Classical Heisenberg spins on the triangular lattice, with J₁, J₂ and J₄

The infinite triangular lattice consists of the integer points (x, y), with metric R² = x² + xy + y². Each site has a classical unit vector S in three dimensions, and H = Σ J Sᵢ·Sⱼ, counting each pair once, with couplings labelled by symmetry class.

class | R² | example | pairs per site
1 | 1 | (0,0) to (1,0) | 3
2 | 3 | (0,0) to (1,1) | 3
4 | 7 | (0,0) to (2,1) | 6

Bound the ground-state energy per site, E₀, for (J₁, J₂, J₄) = (5, −2, 2), (3, −1, −1), (−6, 3, −1) and (10, 3, 3).

The Luttinger–Tisza method relaxes |S| = 1 on every site to ⟨|S|²⟩ = 1 on average. The energy is then a quadratic form in Fourier modes, so E₀ ≥ min λ(k), where λ is Λ = ½ Σ J e^(ik·r), summed over the separations r. Here k·r = ux + vy.
Λ = J₁(cos u + cos(u−v) + cos v) + J₂(cos(2u−v) + cos(u+v) + cos(u−2v)) + J₄(cos(3u−v) + cos(3u−2v) + cos(2u+v) + cos(2u−3v) + cos(u+2v) + cos(u−3v))

Symmetric points of the zone give:
k₁ = (0°, 0°): 3J₁ + 3J₂ + 6J₄
k₂ = (180°, 0°): −J₁ − J₂ − 2J₄
k₃ = (−120°, 120°): (6J₂ − 3J₁ − 6J₄)/2

For (5, −2, 2), in terms of each class's mean C = ⟨Sᵢ·Sⱼ⟩, the energy per site is E = 15C₁ − 6C₂ + 12C₄ ≥ −33. A squared sum of the spins a, b, c, … of a cluster is never negative, and averaging it over the cluster's symmetry images constrains these means. Brackets give the classes of its pairs.
On the equilateral triangle a (0,0), b (1,0), c (0,1) [all pairs in class 1], ⟨|a + b + c|²⟩ = 3 + 6C₁, so L₁ = 1 + 2C₁ ≥ 0.
On the equilateral triangle a (3,0), b (0,1), c (1,3) [all pairs in class 4], ⟨|a + b + c|²⟩ = 3 + 6C₄, so L₂ = 1 + 2C₄ ≥ 0. So E + 39/2 = (15/2)L₁ + 6L₂ + 6(1 − C₂) ≥ 0.
In floating point, λ = 21, −7, −39/2 at the symmetric points. The least found is −39/2, at k₃.
Coplanar spins at azimuth k·r on the site at r, with k = (120°, −120°), all at polar angle 90° (as whenever none is given), have C = (−1/2, 1, −1/2) and E = −39/2. So E₀ = −39/2. Relative to the size of the upper bound, the gaps were 69% (bonds) and 0 (squares). The lower bound used only ⟨|S|²⟩ = 1, so it holds for every mode. The uniform mode has eigenvalue 21, so at magnetization M, E ≥ −39/2 + (81/2)M², and a field h ≥ 81, which adds −hM, saturates the spins.

For (3, −1, −1), E = 9C₁ − 3C₂ − 6C₄ ≥ −18.
On a (−1,−1), b (0,0), c (1,0), d (0,1) [bc, bd, cd in class 1; ab in 2; ac, ad in 4], ⟨|b + c + d − a|²⟩ = 4 + 6C₁ − 2C₂ − 4C₄, so L₃ = 2 + 3C₁ − C₂ − 2C₄ ≥ 0. So E + 6 = 3L₃ ≥ 0.
Here λ = 0, 0, −9/2 at the symmetric points. A numerical search suggests the line k = (2q, q). Along it, with t = cos q, λ = −32t⁵ − 16t⁴ + 32t³ + 22t² − 6, which is least at t = 0. The least found is −6, at k = (180°, 90°).
Coplanar spins with k = (180°, 90°) have C = (−1/3, 1/3, 1/3) and E = −6. So E₀ = −6. The gaps were 200% (bonds) and 0 (squares).

For (−6, 3, −1), E = −18C₁ + 9C₂ − 6C₄ ≥ −33.
On the parallelogram a (−1,0), b (0,0), c (0,1), d (1,1) [ab, bc, cd in 1; ac, bd in 2; ad in 4], ⟨|a − b + c − d|²⟩ = 4 − 6C₁ + 4C₂ − 2C₄, so L₄ = 2 − 3C₁ + 2C₂ − C₄ ≥ 0. So E + 15 = (9/2)L₄ + (9/2)(1 − C₁) + (3/2)(1 − C₄) ≥ 0.
Here λ = −15, 5, 21 at the symmetric points. The least found is −15, at k₁.
Collinear spins with k = (0°, 0°) have C = (1, 1, 1) and E = −15. So E₀ = −15. The gaps were 120% (bonds) and 0 (squares).

For (10, 3, 3), E = 30C₁ + 9C₂ + 18C₄ ≥ −57.
On the sites of L₄, ⟨|a + b + c + d|²⟩ = 4 + 6C₁ + 4C₂ + 2C₄, so L₅ = 2 + 3C₁ + 2C₂ + C₄ ≥ 0.
On the sites of L₃, ⟨|a + b + c + d|²⟩ = 4 + 6C₁ + 2C₂ + 4C₄, so L₆ = 2 + 3C₁ + C₂ + 2C₄ ≥ 0.
On the parallelogram a (0,−1), b (−2,0), c (2,0), d (0,1) [ab, cd in 2; ad in a further class 3, with R² = 4; ac, bd in 4; bc in a further class 8, with R² = 16], ⟨|a − b + c − d|²⟩ = 4 − 4C₂ + 4C₄ − 2C₃ − 2C₈, so 2 − 2C₂ + 2C₄ − C₃ − C₈ ≥ 0. On a (0,0), b (4,0), c (1,1), d (2,1), e (1,2), f (0,4) [cd, ce, de in 1; ac, bd, ef in 2; ad, ae, bc, be, cf, df in 4; ab, af, bf in 8], ⟨|a + b + 3c + 3d + 3e + f|²⟩ = 30 + 54C₁ + 18C₂ + 36C₄ + 6C₈, so 5 + 9C₁ + 3C₂ + 6C₄ + C₈ ≥ 0. On a (2,−2), b (0,0), c (1,0), d (2,0), e (0,1), f (1,1) [bc, be, cd, ce, cf, df, ef in 1; ac, bf, de in 2; ab, ad, bd in 3; ae, af in 4], ⟨|a + b + 3c + d + 3e + 3f|²⟩ = 30 + 78C₁ + 18C₂ + 12C₄ + 6C₃, so 5 + 13C₁ + 3C₂ + 2C₄ + C₃ ≥ 0. Adding these three cancels C₃ and C₈ and leaves 12 + 22C₁ + 4C₂ + 10C₄ ≥ 0, or L₇ = 6 + 11C₁ + 2C₂ + 5C₄ ≥ 0. So E + 19 = (1/4)L₅ + 7L₆ + (3/4)L₇ ≥ 0.
Here λ = 57, −19, −15 at the symmetric points. The least found is −19, at k₂.
Collinear spins with k = (180°, 0°) have C = (−1/3, −1/3, −1/3) and E = −19. So E₀ = −19. The gaps were 200% (bonds) and 0 (squares).